Local energies of the spin-(1, ½) XXZ chain with rhombic anisotropy and a staggered field along z

Each cell n ∈ ℤ has spins aₙ and bₙ of lengths 1 and ½ (ħ = 1), and

H = Σₙ [aˣₙbˣₙ + aʸₙbʸₙ + bˣₙaˣₙ₊₁ + bʸₙaʸₙ₊₁ + 0.5 (aᶻₙbᶻₙ + bᶻₙaᶻₙ₊₁) − 0.5 [(aˣₙ)² − (aʸₙ)²] + 0.25 aᶻₙ − 0.25 bᶻₙ].

Bound the ground-state energy per cell, e, by Barta's inequality with Jastrow functions.

Bounds are rounded outwards (lower ones down, upper ones and ⟨H⟩ up), but a fraction's decimal after ≈ is rounded to the nearest. Gaps come from the printed bounds.

Turning every aₙ by π about z leaves no positive off-diagonal element. The ground state is then nonnegative, so for any ψ > 0, e is an average of the local energy Hψ/ψ per cell over configurations, and at least its minimum. For spins of length s and z component m, put ψ = φ Π √binomial(2s, s + m). A step from m to m ± 1 then contributes s ∓ m in place of a square root. A pattern lists the sites in the order a₁, b₁, a₂, … and repeats. In patterns, +, 0 and − are m = 1, 0 and −1.

For φ = 1 the local energy is 0.125 on +↑, −2.625 on +↓, −1.125 on 0↑, −0.875 on 0↓, −3.375 on −↑ and −2.25 on 0↑−↑, and a search of all patterns finds nothing lower than −3.375.

For φ = Πₙ u^(aᶻₙ) v^(bᶻₙ) w^((aᶻₙ)²), lowering aᶻₙ and raising bᶻₙ multiplies φ by u⁻¹ v w^(−2aᶻₙ + 1); lowering bᶻₙ and raising aᶻₙ₊₁, by u v⁻¹ w^(2aᶻₙ₊₁ + 1); lowering aᶻₙ twice, by u⁻² (with the values before the move).

pattern | local energy | at u = 3/4, v = 4/5, w = 2
+↑ | 0.625 − 0.5u⁻² | −0.2639
+↓ | −0.125 − 0.5u⁻² − 2u⁻¹vw⁻¹ | −2.0806
0↑ | −0.125 − uv⁻¹w | −2.0000
0↓ | 0.125 − u⁻¹vw | −2.0083
−↑ | −0.875 − 2uv⁻¹w⁻¹ − 0.5u² | −2.09375
0↑−↑ | −0.5 − uv⁻¹w⁻¹ − 0.5uv⁻¹w − 0.25u² | −2.0469

Each piece of the local energy depends on at most two consecutive spins, so a configuration is a path through overlapping words, and the lowest is a cycle. The table shows a few, including the lowest from a search of them all, the pattern −↑, so e ≥ −2.09375.

For φ = Πₙ u^(aᶻₙ) v^((aᶻₙ)²) w^(2 (aᶻₙbᶻₙ + bᶻₙaᶻₙ₊₁)), lowering aᶻₙ and raising bᶻₙ multiplies φ by u⁻¹ v^(−2aᶻₙ + 1) w^(−2bᶻₙ₋₁ + 2aᶻₙ + 2aᶻₙ₊₁ − 1); lowering bᶻₙ and raising aᶻₙ₊₁, by u v^(2aᶻₙ₊₁ + 1) w^(−2aᶻₙ − 2aᶻₙ₊₁ + 2bᶻₙ₊₁ − 1); lowering aᶻₙ twice, by u⁻² w^(−4bᶻₙ₋₁ − 4bᶻₙ).

pattern | local energy | at u = 4/5, v = 5/4, w = 6/7
+↑ | 0.625 − 0.5u⁻²w⁻⁴ | −0.8224
+↓ | −0.125 − 0.5u⁻²w⁴ − 2u⁻¹v⁻¹w⁴ | −1.6262
0↑ | −0.125 − uv | −1.1250
0↓ | 0.125 − u⁻¹v | −1.4375
−↑ | −0.875 − 2uv⁻¹w⁴ − 0.5u²w⁴ | −1.7386
+↑−↓ | −0.25(u⁻² + u²) − 0.5(u⁻¹v⁻¹w⁻² + uv⁻¹w⁻²) | −1.6667
0↑0↓ | −0.5(u⁻¹vw⁻² + uvw⁻²) | −1.7439

With words of four spins, the search finds no cycle below the pattern 0↑0↓, so e ≥ −2009/1152 ≈ −1.7439.

A matrix-product state of bond dimension 32 gives e ≤ −1.546. Each row below optimizes one factor for every product of z components of its type. Distances count places in the order above. The factors printed above were simplified, so a row of the same type can do better. A gap is the distance to −1.546 as a fraction of |e| ≈ 1.546.

products | factors | e ≥ | gap | some lowest patterns | ⟨H⟩ in ψ | time
one site | 3 | −2.065 | 34% | +↓, 0↑, 0↓ | −1.077 | 0.03 s
pairs, distance ≤ 1 | 5 | −1.719 | 11% | +↓, −↑, +↑−↓ | −1.480 | 0.02 s
pairs, distance ≤ 2 | 7 | −1.681 | 8.7% | +↓, −↑, 0↑0↓ | −1.491 | 0.04 s
pairs, distance ≤ 3 | 9 | −1.661 | 7.4% | −↑, +↑−↑−↓, +↓−↑−↑ | −1.501 | 0.07 s
pairs, distance ≤ 4 | 11 | −1.657 | 7.2% | −↑, 0↑0↓0↓, 0↑−↑0↓ | −1.504 | 0.3 s
degree ≤ 4, distance ≤ 1 | 7 | −1.694 | 9.6% | +↓, −↑, +↑−↓ | −1.485 | 0.03 s
degree ≤ 4, distance ≤ 2 | 17 | −1.615 | 4.5% | +↑, −↑, +↓0↓ | −1.503 | 0.1 s

So local energies and that state give −1.615 ≤ e ≤ −1.546. The lower bound comes from the optimized factors of the row “degree ≤ 4, distance ≤ 2”, by a separate certificate that is not printed. For comparison, locally translation-invariant density matrices on six spins give e ≥ −1.567 (0.3 s), a gap of 0.021, which is 3.3 times narrower than the 0.069 of local energies. Altogether, with those density matrices, −1.567 ≤ e ≤ −1.546.